The hyperfine ground state of a colour centre with 17 nuclei

A spin 1/2, S₁, has H = Σ A S₁·I (model values, MHz) with 1 × ¹⁴N (I = 1, A = 60), 3 × ¹³C (I = 1/2, A = 24), 6 × ¹³C (I = 1/2, A = 15), 3 × ¹³C (I = 1/2, A = 12), 1 × ¹³C (I = 1/2, A = −8) and 3 × ¹³C (I = 1/2, A = −20). Bound the lowest energy E₀.

Bounds are rounded outwards (lower ones down, upper ones up), term by term in the sums for δ and for the coupled state. Errors come from the printed bounds.

E₀ is at least the sum of the minima of H's parts, and for spins a ≤ b a dot product lies between −a(b+1) and ab. Nucleus by nucleus, E₀ ≥ −60×(1/2)×(1 + 1) − 3×24×(1/2)×(1/2 + 1) − 6×15×(1/2)×(1/2 + 1) − 3×12×(1/2)×(1/2 + 1) − 8×(1/2)×(1/2) − 3×20×(1/2)×(1/2) = −225.5.

Call the groups' total spins S₂ to S₇. A star of bonds has no sign problem, so by Perron–Frobenius the ground state has each at its largest size, K = 1 for S₂, 3×1/2 = 3/2 for S₃, 6×1/2 = 3 for S₄, 3×1/2 = 3/2 for S₅, 1/2 for S₆ and 3×1/2 = 3/2 for S₇. Lieb–Mattis gives its total spin, S = |1 + 3/2 + 3 + 3/2 − 1/2 − 3/2 − 1/2| = 9/2. The collinear state gives E₀ ≤ −(1/2)×(60×1 + 24×3/2 + 15×3 + 12×3/2 + 8×1/2 + 20×3/2) = −96.5, and group by group E₀ ≥ −60×(1/2)×(1 + 1) − 24×(1/2)×(3/2 + 1) − 15×(1/2)×(3 + 1) − 12×(1/2)×(3/2 + 1) − 8×(1/2)×(1/2) − 20×(1/2)×(3/2) = −152.

Slice the couplings into nested layers, each with one coupling to a sum of spins S(…):
  36 S₁·S₂ ≥ −36×(1/2)×(1 + 1) = −36
  9 S₁·S(2,3) ≥ −9×(1/2)×(5/2 + 1) = −15.75
  3 S₁·S(2,3,4) ≥ −3×(1/2)×(11/2 + 1) = −9.75
  12 S₁·S(2,3,4,5) ≥ −12×(1/2)×(7 + 1) = −48
  −8 S₁·S₆ ≥ −8×(1/2)×(1/2) = −2
  −20 S₁·S₇ ≥ −20×(1/2)×(3/2) = −15
So E₀ ≥ −126.5.

The negative couplings give at least −17, and the positive ones can be treated better. For spin 1/2 and A > 0 the ground state has every group up and the central spin down, mixed with single flip-flops. Its energy is −ΣAK/2 − δ, where the secular equation reads δ = Σ A²K/(2ΣAK + 2δ − A). Here 2ΣAK = 318 and A²K = 60²×1 = 3600, 24²×3/2 = 864, 15²×3 = 675, 12²×3/2 = 216. The right side falls with δ, so upper and lower bounds alternate, starting from half the largest A:
  δ ≤ 30 gives δ ≥ 3600/318 + 864/354 + 675/363 + 216/366 ≥ 11.32 + 2.44 + 1.85 + 0.59 = 16.2
  δ ≥ 16.2 gives δ ≤ 3600/290.4 + 864/326.4 + 675/335.4 + 216/338.4 ≤ 12.4 + 2.65 + 2.02 + 0.64 = 17.71
  δ ≤ 17.71 gives δ ≥ 3600/293.42 + 864/329.42 + 675/338.42 + 216/341.42 ≥ 12.269 + 2.622 + 1.994 + 0.632 = 17.517
  δ ≥ 17.517 gives δ ≤ 3600/293.034 + 864/329.034 + 675/338.034 + 216/341.034 ≤ 12.286 + 2.626 + 1.997 + 0.634 = 17.543
So E₀ ≥ −17 − (318/4 + 17.543) = −114.043.

From above, couple spins of sizes a and b to c (a ⊗ b → c), step by step. In a coupled state Sᵢ acts as gᵢS(X) (projection theorem), with g = 1 at first. Joining X to Y adds the energy G times the product S(X)·S(Y), where G = Σ A gᵢgⱼ over the bonds between them:
  Align S(1,7) to 2: g = 1/4 for spin 1/2 and 3/4 for spin 3/2, inner bonds −20×0.75 = −15.
  Align S(3,4,5) to 6: g = 1/4 for spin 3/2 and 1/2 for spin 3.
  S(3,4,5) with S₆, 6 ⊗ 1/2 → 11/2: product (35.75 − 42 − 0.75)/2 = −3.5, G = 0, energy 0; g scales by (42 − 3.5)/35.75 = 14/13 and −1/13.
  S₂ with S(3,4,5,6), 1 ⊗ 11/2 → 13/2: product (48.75 − 2 − 35.75)/2 = 5.5, G = 0, energy 0; g scales by (2 + 5.5)/48.75 = 2/13 and 11/13.
  S(1,7) with S(2…6), 2 ⊗ 13/2 → 9/2: product (24.75 − 6 − 48.75)/2 = −15, G = 60×(2/13)×(1/4) + 24×(77/338)×(1/4) + 15×(1/4)×(77/169) + 12×(77/338)×(1/4) − 8×(−11/169)×(1/4) = 4189/676, energy < −92.95.
So E₀ ≤ −15 − 92.95 = −107.95, with S = 9/2.

Diagonalizing 254 states certifies −113.09 ≤ E₀ ≤ −113.08 MHz. Measured from the upper end, and relative to the 16.58 that it gains below the collinear state, the errors are 678% for nuclei, 235% for groups, 81% for layers, 5.8% for δ and 31% for the coupled state. At total Sᶻ = 9/2, ⟨Sᶻ⟩ ≈ −0.379 for S₁, 0.848 for S₂, 1.383 for S₃, 2.839 for S₄, 1.435 for S₅, −0.408 for S₆ and −1.217 for S₇, which add up to it apart from rounding.